Classical Heisenberg spins on the stuffed kagome lattice, with J₁, J₁′ and J₂

The infinite stuffed kagome lattice consists of the integer points (x, y), of type A where x and y are both even and B elsewhere, with metric R² = x² + xy + y². Each site has a classical unit vector S in three dimensions, and H = Σ J Sᵢ·Sⱼ, counting each pair once, with couplings labelled by symmetry class.

class | R² | example | pairs per site
1 | 1 | (0,0) to (1,0), A–B | 3/2
1′ | 1 | (1,0) to (0,1), B–B | 3/2
2 | 3 | (0,0) to (1,1), A–B | 3/2

Bound the ground-state energy per site, E₀, for (J₁, J₁′, J₂) = (−4, 2, 1), (3, 1, −2), (20, 9, 11) and (−10, 3, −5).

The Luttinger–Tisza method relaxes |S| = 1 on every site to ⟨|S|²⟩ = 1 on average. The energy is then a quadratic form in Fourier modes, so E₀ ≥ min λ(k), where λ is the lowest eigenvalue of Λ = ½ Σ J e^(ik·r), summed over the separations r from one sublattice to another. Here k·r = ux + vy, and the sublattices are those of (0,0), (0,1), (1,0) and (1,1). The nonzero upper entries are
Λ₁₂ = J₁ cos v + J₂ cos(2u−v)
Λ₁₃ = J₁ cos u + J₂ cos(u−2v)
Λ₁₄ = J₁ cos(u−v) + J₂ cos(u+v)
Λ₂₃ = J₁′ cos(u−v)
Λ₂₄ = J₁′ cos u
Λ₃₄ = J₁′ cos v

Symmetric points of the zone, with some exact eigenvalues, are:
k₁ = (0°, 0°): −J₁′ (×2), and two more
k₂ = (90°, 0°): −J₁′, J₁ − J₂, J₂ − J₁, J₁′
k₃ = (−60°, 60°): J₁′/2 (×2), and two more

For (−4, 2, 1), in terms of each class's mean C = ⟨Sᵢ·Sⱼ⟩, the energy per site is E = −6C₁ + 3C₁′ + (3/2)C₂ ≥ −21/2. A squared sum of the spins a, b, c, … of a cluster is never negative, and averaging it over the cluster's symmetry images constrains these means. Brackets give the classes of its pairs.
On the equilateral triangle a (0,0), b (1,0), c (0,1) [ab, ac in class 1; bc in 1′], L₁ = ⟨|b + c − a|²⟩ = 3 − 4C₁ + 2C₁′ ≥ 0. So E + 6 = (3/2)L₁ + (3/2)(1 + C₂) ≥ 0.
In floating point, λ = −3.5678, −5, −6.2915 at the symmetric points. The least found is −6.2915, at k₃. That is weaker than the bound so far. The eigenvector at (60°, −60°) would need |S|² in about the ratio 1 : 0.49 : 0.49 : 0.49 on the sublattices.
Lyons and Kaplan fix ⟨|S|²⟩ on each type of site, so a shift of Λ’s diagonal that sums to zero costs unit spins nothing. Adding 3 on A and −1 on B lifts the least λ to −6, at k₃.
Coplanar spins at azimuth k·r + φ on the site at r (one φ for each sublattice), with k = (60°, −60°), φ = (0°, 0°, 0°, 180°), all at polar angle 90° (as whenever none is given), have C = (1/2, −1/2, −1) and E = −6. So E₀ = −6. Relative to the size of the upper bound, the gaps were 75% (bonds) and 0 (squares).

For (3, 1, −2), E = (9/2)C₁ + (3/2)C₁′ − 3C₂ ≥ −9.
On the equilateral triangle a (1,0), b (0,1), c (1,1) [all pairs in class 1′], ⟨|a + b + c|²⟩ = 3 + 6C₁′, so L₂ = 1 + 2C₁′ ≥ 0.
On the rhombus a (0,0), b (1,0), c (0,1), d (1,1) [ab, ac in 1; bc, bd, cd in 1′; ad in 2], L₃ = ⟨|2a + b + c − d|²⟩ = 7 + 8C₁ − 2C₁′ − 4C₂ ≥ 0. So E + 6 = (21/16)L₂ + (9/16)L₃ + (3/4)(1 − C₂) ≥ 0.
Here λ = −1, −5, −6.5828 at the symmetric points. The least found is −6.5828, at k₃. That is weaker than the bound so far. The eigenvector at (60°, −60°) would need |S|² = (1.84, 0.72, 0.72, 0.72) on the sublattices.
Adding 9/2 on A and −3/2 on B lifts the least λ to −6, at k₃.
Coplanar spins with k = (60°, −60°), φ = (0°, 180°, 180°, 0°) have C = (−1/2, −1/2, 1) and E = −6. So E₀ = −6. The gaps were 50% (bonds) and 0 (squares).

For (20, 9, 11), E = 30C₁ + (27/2)C₁′ + (33/2)C₂ ≥ −60.
On the sites of L₃, ⟨|3a + b + c + d|²⟩ = 12 + 12C₁ + 6C₁′ + 6C₂, so L₄ = 2 + 2C₁ + C₁′ + C₂ ≥ 0. So E + 33 = (27/2)L₄ + 3(1 + C₁) + 3(1 + C₂) ≥ 0.
Here λ = −45.4426, −9, −9.3218 at the symmetric points. The least found is −45.4426, at k₁. That is weaker than the bound so far. The eigenvector at (0°, 0°) would need |S|² in about the ratio 1 : 0.24 : 0.24 : 0.24 on the sublattices.
Adding 60 on A and −20 on B lifts the least λ to −33, at k₁.
Collinear spins with k = (0°, 0°), φ = (0°, 180°, 180°, 180°) have C = (−1, 1, −1) and E = −33. So E₀ = −33. The gaps were 82% (bonds) and 0 (squares).

For (−10, 3, −5), E = −15C₁ + (9/2)C₁′ − (15/2)C₂ ≥ −27.
On (0,0), (1,0), (1,1) [ab in 1; bc in 1′; ac in 2], ⟨|2a − b − c|²⟩ = 6 − 4C₁ + 2C₁′ − 4C₂, so L₅ = 3 − 2C₁ + C₁′ − 2C₂ ≥ 0.
On the sites of L₁, ⟨|2a − b − c|²⟩ = 6 − 8C₁ + 2C₁′, so L₆ = 3 − 4C₁ + C₁′ ≥ 0. So E + 18 = (15/4)L₅ + (3/4)L₆ + (9/2)(1 − C₁) ≥ 0.
Here λ = −23.1534, −5, −3 at the symmetric points. The least found is −23.1534, at k₁. That is weaker than the bound so far. The eigenvector at (0°, 0°) would need |S|² = (2.23, 0.59, 0.59, 0.59) on the sublattices.
Adding 27 on A and −9 on B lifts the least λ to −18, at k₁.
Collinear spins with k = (0°, 0°), φ = (0°, 0°, 0°, 0°) have C = (1, 1, 1) and E = −18. So E₀ = −18. The gaps were 50% (bonds) and 0 (squares).